Bounds on the spin states of a linear bridge between two e_g³ ions

The cluster has five orbitals and eight electrons, with model parameters in eV:
- ions A and B: orbitals z² and x²−y² at ε = −1.5; U = 3, J = 0.5
- ligand L: orbital z at ε = −4; U = 4
Each atom has Σ εᵢnᵢ + U Σ nᵢ↑nᵢ↓, plus Kanamori's (U − 5J/2)nᵢnⱼ − 2J Sᵢ·Sⱼ + J(c†ᵢ↑c†ᵢ↓cⱼ↓cⱼ↑ + h.c.) for each pair of its orbitals. The hopping −t Σσ (c†ᵢσ cⱼσ + h.c.) has t = 1.5 for A(z²)–L(z) and B(z²)–L(z).

E(S) is this finite model's lowest energy with total spin S. Which spin is lowest, and how much of the Hilbert space does a proof need?

Bounds are rounded outwards (lower ones down, upper ones up, after a tiny safety margin that can shift even round values). Unless stated otherwise, differences and percentages come from the printed numbers, and those marked ≤ are rounded up.

Write n(s) for an atom with n electrons and spin s. The atomic multiplets used below are
- A and B: 2(0) at −0.5 and 0.5; 3(1/2) at 2; 4(0) at 7
- L: 0(0) at 0; 1(1/2) at −4; 2(0) at −4

Sort the states of spin S into classes by the multiplet on each atom, merging classes that differ by a symmetry of the bond pattern. If a state's parts have lengths xₖ, then ⟨H⟩ ≥ Σ fₖxₖ² − 2Σ τₖₗxₖxₗ, where fₖ is class k's atomic energy and τₖₗ, for l < k, is the norm of the hopping between two classes. So this comparison matrix's lowest eigenvalue bounds E(S) from below. H also conserves the parity of the electron count in each of {A(z²), L(z), B(z²)}, A(x²−y²) and B(x²−y²), so each parity sector can have its own matrix, and E(S) is at least the least of their bounds. Numerically a lowest state lies in (even, even, even) for S = 0 and 1. There the matrix has five classes for S = 0 and two classes for S = 1.

class | A L B | f | τ to earlier rows, S = 0 | τ to earlier rows, S = 1 | x² at the bound, S = 0 | true weight
1 | 3(1/2) 2(0) 3(1/2) | 0 | – | – | 0.757 | 0.757
2 | 4(0) 2(0) 2(0) | 2.5 | – | no such state | 0.033 | 0.033
3 | 4(0) 2(0) 2(0) | 3.5 | – | no such state | 0.020 | 0.020
4 | 4(0) 1(1/2) 3(1/2) | 5 | 2.12 to 1, 1.50 to 2, 1.50 to 3 | 2.12 to 1 | 0.183 | 0.183
5 | 4(0) 0(0) 4(0) | 14 | 3.00 to 4 | no such state | 0.007 | 0.007

With their entries unrounded, the matrices' lowest eigenvalues are at least −1.0431 and −0.7788. Next, keep all states below a cut in f. Alone they give an upper bound. Keeping their coupling to the rest, whose own block is replaced by floors from its comparison matrix, gives a lower bound. For S = 0 the cuts keep 4, 8 and 14 of 15 states. The last row is a verified diagonalization, and the others took 0.05 s in all.

method | E(0) | E(1)
classes by charge alone | ≥ −1.069 | ≥ −0.906
classes by multiplet | ≥ −1.044 | ≥ −0.906
classes by multiplet and parity | ≥ −1.044 | ≥ −0.779
cut at 1 eV | [−1.044, 0.001] | [−0.779, 0.001]
cut at 3 eV | [−1.044, 0.001] | [−0.779, 0.001]
cut at 6 eV | [−1.044, −0.941] | [−0.779, −0.778]
all states | [−1.0431, −1.0430] | [−0.7788, −0.7787]

For S = 0 the multiplet bound in the sector shown is tight to 10⁻⁶ eV before rounding. The ground state is a singlet, and the triplet is 264.2 to 264.4 meV higher. Given its upper bound, the rows down to classes by charge alone already exclude the other spin shown.

With every hopping scaled, the bound by multiplet and parity and a numerical eigenvector give these brackets.

factor | E(0) | E(1) | width/|E(0)|
0.25 | [−0.05714, −0.05713] | [−0.05564, −0.05563] | ≤0.02%
0.5 | [−0.23814, −0.23813] | [−0.21570, −0.21569] | ≤0.01%
1.5 | [−2.38275, −2.38274] | [−1.54661, −1.54660] | ≤0.01%
2 | [−4.03257, −4.03256] | [−2.42443, −2.42442] | ≤0.01%